The scattering length of the tail 1/r⁶ + 2/r⁸ + 5/r¹⁰ outside a hard core in the s wave, bounded by its Born series

In the continuum in three dimensions, H = −∇² + g v(r) (ħ = 1, mass ½), with v(r) = 1/r⁶ + 2/r⁸ + 5/r¹⁰ outside a hard core at r = 1, where the wavefunction vanishes. At zero energy and ℓ = 0 the radial function R approaches 1 − a/r. How tightly do N Born terms confine a at g = 250 and g = −7.4, and what changes with ℓ = 1?

Bounds are rounded outwards (lower ones down, upper ones up), as is the limit on the eigenvalues x, but coefficients in formulas go to the nearest. Percentages, except shares of μ, come from the printed numbers.

Expand r R = Σ(−g)ⁿfₙ from the free solution f₀ = r − 1. Later orders are bounded and solve −fₙ₊₁″ = v fₙ with fₙ₊₁(1) = 0. Then a = 1 + m₀g − m₁g² + m₂g³ − …, with mₙ = fₙ₊₁(∞).

v f₀ = 1/r⁵ − 1/r⁶ + 2/r⁷ − 2/r⁸ + 5/r⁹ − 5/r¹⁰
f₁ = 13/180 − 1/(12r³) + 1/(20r⁴) − 1/(15r⁵) + 1/(21r⁶) − 5/(56r⁷) + 5/(72r⁸)
m₀ = 13/180 ≈ 0.07222222
m₁ ≈ 0.006235525, m₂ ≈ 0.0006505232, m₃ ≈ 0.00006973133, m₄ ≈ 7.513541×10⁻⁶, m₅ ≈ 8.104615×10⁻⁷, m₆ ≈ 8.744237×10⁻⁸

These are moments of a positive measure μ on the eigenvalues x of the Birman–Schwinger kernel K = √v (−∇²)⁻¹ √v, and a − 1 = ∫ g dμ/(1 + gx). Here Tr K = 421/2520 ≈ 0.16706 and Tr K² = 3412163/275675400 ≈ 0.012377, which exceeds each x², so 0 < x < 1/8.9. For g > −8.9, Jensen's inequality for dμ shows that 1 + (13g/180)/(1 + 0.0863380g) is below a for repulsion and above it for attraction. For x dμ it gives a ≤ 1 + 13g/180 − 0.00623552g²/(1 + 0.104325g). For (1 − 8.9x)dμ, whose mean is (m₁ − 8.9m₂)/(m₀ − 8.9m₁) ≈ 0.0266571, it gives a ≥ 1 + 0.0219286g/(1 + 0.0266571g) + 0.0502937g/(1 + 10g/89). With m₀m₂ − m₁² ≈ 8.1005×10⁻⁶, m₀m₃ − m₁m₂ ≈ 9.7980×10⁻⁷ and m₁m₃ − m₂² ≈ 1.1631×10⁻⁸, the two-point Gauss rule sharpens the first formula to 1 + (13g/180 + 0.00250017g²)/(1 + 0.120956g + 0.00143584g²). Decimals are shown rounded, while these formulas, the Born sums and the bounds use unrounded ones. The tables use such rules for N moments, fixing nodes at the ends of the range as needed (Radau, Lobatto), and gaps are relative to a − 1 as found by direct integration.

At g = 250 the series diverges, its radius being below m₀/m₁ ≈ 11.58:
N | Born sum | lower | upper | gap
1 | 19.06 | 1.62 | 19.1 | 975%
2 | −370.7 | 1.79 | 5.66 | 216%
3 | 9794 | 2.14 | 4.67 | 141%
4 | −262600 | 2.44 | 4.15 | 95%
5 | 7075000 | 2.47 | 3.08 | 34%
6 | −1.908×10⁸ | 2.723 | 3.05 | 18%
7 | 5.146×10⁹ | 2.728 | 2.827 | 5.5%
Direct integration (uncertified) gives 2.793, so the upper bound has 79% of the slack at N = 4.

At g = −7.4 the sector has no bound state, since 7.4 < 8.9:
N | Born sum | lower | upper | gap
1 | 0.4656 | −2.18 | 0.47 | 122%
2 | 0.1241 | −1.57 | −0.48 | 50%
3 | −0.1395 | −1.42 | −1.03 | 18%
4 | −0.3486 | −1.33 | −1.1657 | 7.6%
5 | −0.5153 | −1.209 | −1.17505 | 1.6%
6 | −0.6484 | −1.1780 | −1.175587 | 0.11%
7 | −0.7547 | −1.175682 | −1.17560417 | 0.0036%
Direct integration (uncertified) gives −1.17560466, so the four-term sum misses by 38% and the Gauss rule by 0.46%.

With ℓ = 1, R approaches r − a/r², r²R = Σ(−g)ⁿfₙ, f₀ = r³ − 1 and −fₙ₊₁″ + 2fₙ₊₁′/r = v fₙ with fₙ₊₁(1) = 0:
v f₀ = 1/r³ + 2/r⁵ − 1/r⁶ + 5/r⁷ − 2/r⁸ − 5/r¹⁰
f₁ = 2965/8316 − 1/(4r) − 1/(9r³) + 1/(28r⁴) − 1/(8r⁵) + 1/(27r⁶) + 5/(88r⁸)
m₀ = 2965/8316 ≈ 0.3565416
m₁ ≈ 0.01334148, m₂ ≈ 0.0009494493, m₃ ≈ 0.00007209969
Now Tr K = 2155/16632 ≈ 0.12957 and Tr K² ≈ 0.0064893, so 0 < x < 1/12.4. For g > −12.4, 1 + 0.212757g/(1 + 0.00820642g) + 0.143784g/(1 + 5g/62) ≤ a ≤ 1 + 2965g/8316 − 0.0133415g²/(1 + 0.0711652g). At g = 250 that is 20.1 ≤ a ≤ 45.8, around the integrated 33.1, a gap of 80% instead of 141%. The Gauss rule 1 + (2965g/8316 + 0.0156208g²)/(1 + 0.0812312g + 0.000376658g²) gives a ≥ 24.7. Numerically, the largest x is 1/12.95 instead of 1/9.268, and its share of μ 44% instead of 77%.